Matching powers in a factorization for a four-term power-law potential in three dimensions

(a) A particle in three dimensions has H = −∇² + V with V = 9r⁴/4 + 9r² − 6r − 9/(2r) (ħ²/2m = 1). E₀ is its lowest energy. Choose the factorization so as to cancel as much of V as possible. Does it give E₀ exactly?
(b) A particle in three dimensions has H = −∇² + V with V = 9r⁴/4 + 9r² − 9r − 21/(2r) (ħ²/2m = 1). E₀ is its lowest energy with angular momentum ℓ = 1. The rest is as in (a).
(c) A particle in three dimensions has H = −∇² + V with V = 9r⁴/4 + 9r² − 12r − 33/(2r) (ħ²/2m = 1). E₀ is its lowest energy with angular momentum ℓ = 2. The rest is as in (a).

Bounds are rounded outwards (lower ones down, upper ones up). Gaps and percentages come from the rounded numbers as printed.

(a) The ground state has no node, so work among radial states. Here ∇²ψ = ψ″ + 2ψ′/r, with weight r².

For real W(r), integrating ‖ψ′ + Wψ‖² by parts gives H = A†A + U, with A = d/dr + W and U = V + div W − W², where div W = W′ + 2W/r (it is enough to treat ψ that vanish near r = 0). As A†A ≥ 0, E₀ ≥ inf U, and a number lies under U if the difference can be written with no negative term. Take W = ar² + br + k, and cancel the coefficients in U of
  r⁴: 9/4 − a² = 0, take a = 3/2
  r³: −2ab = −3b = 0, so b = 0
  r²: −2ak − b² + 9 = 9 − 3k = 0, so k = 3

With W = 3r²/2 + 3,
  div W = 6r + 6/r and W² = 9r⁴/4 + 9r² + 9
  U = 3/(2r) − 9
  r(U + 9) = 3/2 ≥ 0
so E₀ ≥ −9, though not with equality, as U isn't constant.

It pays to cancel less. For W = 5/2,
  div W = 5/r and W² = 25/4
  U = 9r⁴/4 + 9r² − 6r − 25/4 + 1/(2r)
  r(U + 49/8) = 9r⁵/4 + 9r³ − 6r² − r/8 + 1/2 = (r − 1/2)²(9r³/4 + 9r²/4 + 171r/16 + 103/128) + (425/128)(r − 3/10)² ≥ 0
so E₀ ≥ −49/8 > −6.13.

Upper bound. The mean energy of any trial state is at least E₀. The state ψ = e^(−ar) has ⟨rⁿ⁺¹⟩/⟨rⁿ⟩ = (n + 3)/(2a), and kinetic energy a². So ⟨H⟩ = a² + 405/(8a⁴) + 27/a² − 9/a − 9a/2, which has a minimum near a = 3.07, and a = 3 gives E₀ ≤ 9 + 5/8 + 3 − 3 − 27/2 = −31/8 < −3.87.

A more flexible state does better. Take ψ = (1 + 2r)φ with φ = e^(−4r), so that ψ′/φ = −8r − 2. Averaging over the normalized φ², ⟨rⁿ⁺¹⟩/⟨rⁿ⟩ = (n + 3)/8, so ⟨1/r⟩ = 4, ⟨r⟩ = 3/8, ⟨r²⟩ = 3/16, ⟨r³⟩ = 15/128, ⟨r⁴⟩ = 45/512, ⟨r⁵⟩ = 315/4096 and ⟨r⁶⟩ = 315/4096. Then
  norm = ⟨4r² + 4r + 1⟩ = 3/4 + 3/2 + 1 = 13/4
  kinetic = ⟨64r² + 32r + 4⟩ = 12 + 12 + 4 = 28
  potential = ⟨9r⁶ + 9r⁵ + 153r⁴/4 + 12r³ − 15r² − 24r − 18 − 9/(2r)⟩ = 2835/4096 + 2835/4096 + 6885/2048 + 45/32 − 45/16 − 9 − 18 − 18 = −10665/256
and E₀ ≤ (28 − 10665/256)/(13/4) = −269/64 < −4.20.

So −6.13 ≤ E₀ ≤ −4.20, a gap of 23% of the kinetic energy (8.32). Numerically (uncertified) E₀ ≈ −4.372. On the same scale the lower bounds −9.00 and −6.13 miss it by 56% and 21%, and the upper bounds −3.87 and −4.20 by 6.0% and 2.1%.

(b) Writing ψ = rYf(r), with Y a spherical harmonic, makes f a radial function in 5 dimensions, with ∇²f = f″ + 4f′/r and weight r⁴.

For real W(r), integrating ‖f′ + Wf‖² by parts gives H = A†A + U, with A = d/dr + W and U = V + div W − W², where div W = W′ + 4W/r (it is enough to treat f that vanish near r = 0). Take W = ar² + br + k, and cancel the coefficients in U of
  r⁴: 9/4 − a² = 0, take a = 3/2
  r³: −2ab = −3b = 0, so b = 0
  r²: −2ak − b² + 9 = 9 − 3k = 0, so k = 3

With W = 3r²/2 + 3,
  div W = 9r + 12/r and W² = 9r⁴/4 + 9r² + 9
  U = 3/(2r) − 9
  r(U + 9) = 3/2 ≥ 0
so E₀ ≥ −9, though not with equality, as U isn't constant.

It pays to cancel less. For W = 3r²/2 + 8/3,
  div W = 9r + 32/(3r) and W² = 9r⁴/4 + 8r² + 64/9
  U = r² − 64/9 + 1/(6r)
  r(U + 59/9) = r³ − 5r/9 + 1/6 = r(r − 1/2)² + (r − 29/72)² + 23/5184 ≥ 0
so E₀ ≥ −59/9 > −6.56.

Upper bound. The state f = e^(−a²r²/2) has ⟨rⁿ⁺²⟩/⟨rⁿ⟩ = (n + 5)/(2a²) and ⟨r⟩ = 8/(3√π·a), and kinetic energy 5a²/2. So ⟨H⟩ = 5a²/2 + 315/(16a⁴) + 45/(2a²) − 24/(√π·a) − 14a/√π, which has a minimum near a = 2.19, and a = 7/3 gives E₀ ≤ 245/18 + 3645/5488 + 405/98 − 72/(7√π) − 98/(3√π) < −5.82.

So −6.56 ≤ E₀ ≤ −5.82, a gap of 5.9% of the kinetic energy (12.6). Numerically (uncertified) E₀ ≈ −6.299. On the same scale the lower bounds −9.00 and −6.56 miss it by 21% and 2.1%, and the upper by 3.8%.

(c) Writing ψ = r²Yf(r), with Y a spherical harmonic, makes f a radial function in 7 dimensions, with ∇²f = f″ + 6f′/r and weight r⁶.

For real W(r), integrating ‖f′ + Wf‖² by parts gives H = A†A + U, with A = d/dr + W and U = V + div W − W², where div W = W′ + 6W/r (it is enough to treat f that vanish near r = 0). Take W = ar² + br + k, and cancel the coefficients in U of
  r⁴: 9/4 − a² = 0, take a = 3/2
  r³: −2ab = −3b = 0, so b = 0
  r²: −2ak − b² + 9 = 9 − 3k = 0, so k = 3

With W = 3r²/2 + 3,
  div W = 12r + 18/r and W² = 9r⁴/4 + 9r² + 9
  U = 3/(2r) − 9
  r(U + 9) = 3/2 ≥ 0
so E₀ ≥ −9, though not with equality, as U isn't constant.

It pays to cancel less. For W = 3r²/2 + 14/5,
  div W = 12r + 84/(5r) and W² = 9r⁴/4 + 42r²/5 + 196/25
  U = 3r²/5 − 196/25 + 3/(10r)
  r(U + 357/50) = 3r³/5 − 7r/10 + 3/10 = (r − 2/3)²(3r/5 + 23/40) + (9/40)(r − 4/9)² ≥ 0
so E₀ ≥ −357/50 = −7.14.

Upper bound. The state f = e^(−a²r²/2) has ⟨rⁿ⁺²⟩/⟨rⁿ⟩ = (n + 7)/(2a²) and ⟨r⟩ = 16/(5√π·a), and kinetic energy 7a²/2. So ⟨H⟩ = 7a²/2 + 567/(16a⁴) + 63/(2a²) − 192/(5√π·a) − 88a/(5√π), which has a minimum near a = 2.13, and a = 21/10 gives E₀ ≤ 3087/200 + 625/343 + 50/7 − 128/(7√π) − 924/(25√π) < −6.76.

So −7.14 ≤ E₀ ≤ −6.76, a gap of 2.3% of the kinetic energy (16.3). Numerically (uncertified) E₀ ≈ −6.983. On the same scale the lower bounds −9.00 and −7.14 miss it by 12% and 0.96%, and the upper by 1.4%.